Four strictly correlated electrons in a dot of 16 squares

In the continuous plane, the density ρ is constant on unit squares, listed with their lowest corners: A (1,0) 0.3, B (2,0) 0.2, C (0,1) 0.7, D (1,1) 0.4, E (2,1) 0.2, F (3,1) 0.2, G (0,2) 0.4, H (1,2) 0.3, J (2,2) 0.2, K (3,2) 0.2, L (0,3) 0.2, M (1,3) 0.2, P (2,3) 0.2, Q (3,3) 0.1, R (1,4) 0.1, Y (2,4) 0.1. Pairs at distance d repel with w = 1/d. V is the least mean repulsion of any plan, a joint distribution of the 4 positions with density ρ.

Bounds on V are rounded outwards (lower ones down, upper ones up). Gaps come from the printed numbers.

With ∫rρ = (6.6, 8.6) and ∫r²ρ ≈ 38.67, the mean d² of a pair is at most (2/3)(38.67 − 117.52/4) ≈ 6.19, which would need a fixed centre of mass. As w is falling and convex in d², V ≥ 2.411.

A plan on cell centres becomes a continuous one, with the same distances, when all particles slide together across their cells. This one gives V ≤ 2.950:
probability | cells | d² | repulsion, rounded
0.1 | ACHK | 2, 4, 8, 2, 10, 4 | 0.7071 + 0.5000 + 0.3536 + 0.7071 + 0.3162 + 0.5000 = 3.0840
0.2 | ACJL | 2, 5, 10, 5, 4, 5 | 0.7071 + 0.4472 + 0.3162 + 0.4472 + 0.5000 + 0.4472 = 2.8649
0.1 | BCHQ | 5, 5, 10, 2, 13, 5 | 0.4472 + 0.4472 + 0.3162 + 0.7071 + 0.2774 + 0.4472 = 2.6423
0.1 | BDGP | 2, 8, 9, 2, 5, 5 | 0.7071 + 0.3536 + 0.3333 + 0.7071 + 0.4472 + 0.4472 = 2.9955
0.1 | CDKM | 1, 10, 5, 5, 4, 5 | 1.0000 + 0.3162 + 0.4472 + 0.4472 + 0.5000 + 0.4472 = 3.1578
0.1 | CEGP | 4, 1, 8, 5, 4, 5 | 0.5000 + 1.0000 + 0.3536 + 0.4472 + 0.5000 + 0.4472 = 3.2480
0.1 | CEHY | 4, 2, 13, 2, 9, 5 | 0.5000 + 0.7071 + 0.2774 + 0.7071 + 0.3333 + 0.4472 = 2.9721
0.1 | DFGM | 4, 2, 4, 10, 8, 2 | 0.5000 + 0.7071 + 0.5000 + 0.3162 + 0.3536 + 0.7071 = 3.0840
0.1 | DFGR | 4, 2, 9, 10, 13, 5 | 0.5000 + 0.7071 + 0.3333 + 0.3162 + 0.2774 + 0.4472 = 2.5812

For a lower bound, take any plan and round each coordinate up or down at random, independently and without bias, to a mesh of spacing h. That adds a variance of h²/6 on average, so if w″ ≤ κ the repulsion rises by at most κh²/6 for each pair and axis, or 2κh² in all. Lowering 1/d to (3c² − d²)/(2c³) for d < c makes κ = 2/c³. Whatever the plan, each cell's weight goes equally to its corners, giving node occupations m. So for any potential u on the nodes, the rounded plan costs at least the mesh bound, Σmu + min(repulsion − Σu), minimized over all their configurations. For h = 1 and c = 2.4, with an optimal u rounded:
y = 0, x = 1, 2, 3: m = 0.075, 0.125, 0.05; u = 0.323, 0.334, 0.203
y = 1, x = 0, 1, 2, 3, 4: m = 0.175, 0.35, 0.275, 0.15, 0.05; u = 0.407, 0.631, 0.647, 0.461, 0.173
y = 2, x = 0, 1, 2, 3, 4: m = 0.275, 0.45, 0.275, 0.2, 0.1; u = 0.529, 0.762, 0.795, 0.574, 0.249
y = 3, x = 0, 1, 2, 3, 4: m = 0.15, 0.275, 0.225, 0.175, 0.075; u = 0.42, 0.648, 0.669, 0.486, 0.199
y = 4, x = 0, 1, 2, 3, 4: m = 0.05, 0.125, 0.15, 0.1, 0.025; u = 0.199, 0.354, 0.377, 0.229, 0.058
y = 5, x = 1, 2, 3: m = 0.025, 0.05, 0.025; u = 0.058, 0.07, 0
Rounded down, Σmu is 2.1023 and the minimum is 0.3324, with particles at (3, 1), (0, 2), (1, 2) and (3, 4).

Finer meshes, with upper bounds from sliding plans across cells of side h (the best of which stands for V in gap/V), give
h | nodes | c | mesh bound | 2κh², rounded up | V ≥ | V ≤ | gap/V | time
1 | 26 | 2.4 | 2.434 | 0.290 | 2.144 | 2.950 | 29% | 0.08 s
1/2 | 83 | 1.9 | 2.645 | 0.146 | 2.499 | 2.791 | 10% | 2 s

Averages over the finest plan (uncertified):
one electron in | the others' centre | nearest neighbour
A, around (1.5, 0.5) | (1.7, 2.7) | 1.7
B, around (2.5, 0.5) | (1.3, 2.6) | 2.0
C, around (0.5, 1.5) | (2.0, 2.4) | 1.6
D, around (1.5, 1.5) | (1.8, 2.3) | 1.5
E, around (2.5, 1.5) | (1.4, 2.6) | 1.7
F, around (3.5, 1.5) | (1.1, 2.3) | 2.1
G, around (0.5, 2.5) | (2.0, 2.1) | 1.5
H, around (1.5, 2.5) | (1.8, 2.0) | 1.5
J, around (2.5, 2.5) | (1.1, 2.1) | 1.9
K, around (3.5, 2.5) | (1.1, 1.9) | 2.1
L, around (0.5, 3.5) | (1.8, 1.7) | 1.9
M, around (1.5, 3.5) | (1.8, 1.6) | 1.9
P, around (2.5, 3.5) | (1.4, 1.6) | 2.1
Q, around (3.5, 3.5) | (1.2, 1.8) | 2.3
R, around (1.5, 4.5) | (1.6, 1.6) | 2.4
Y, around (2.5, 4.5) | (1.4, 1.7) | 2.4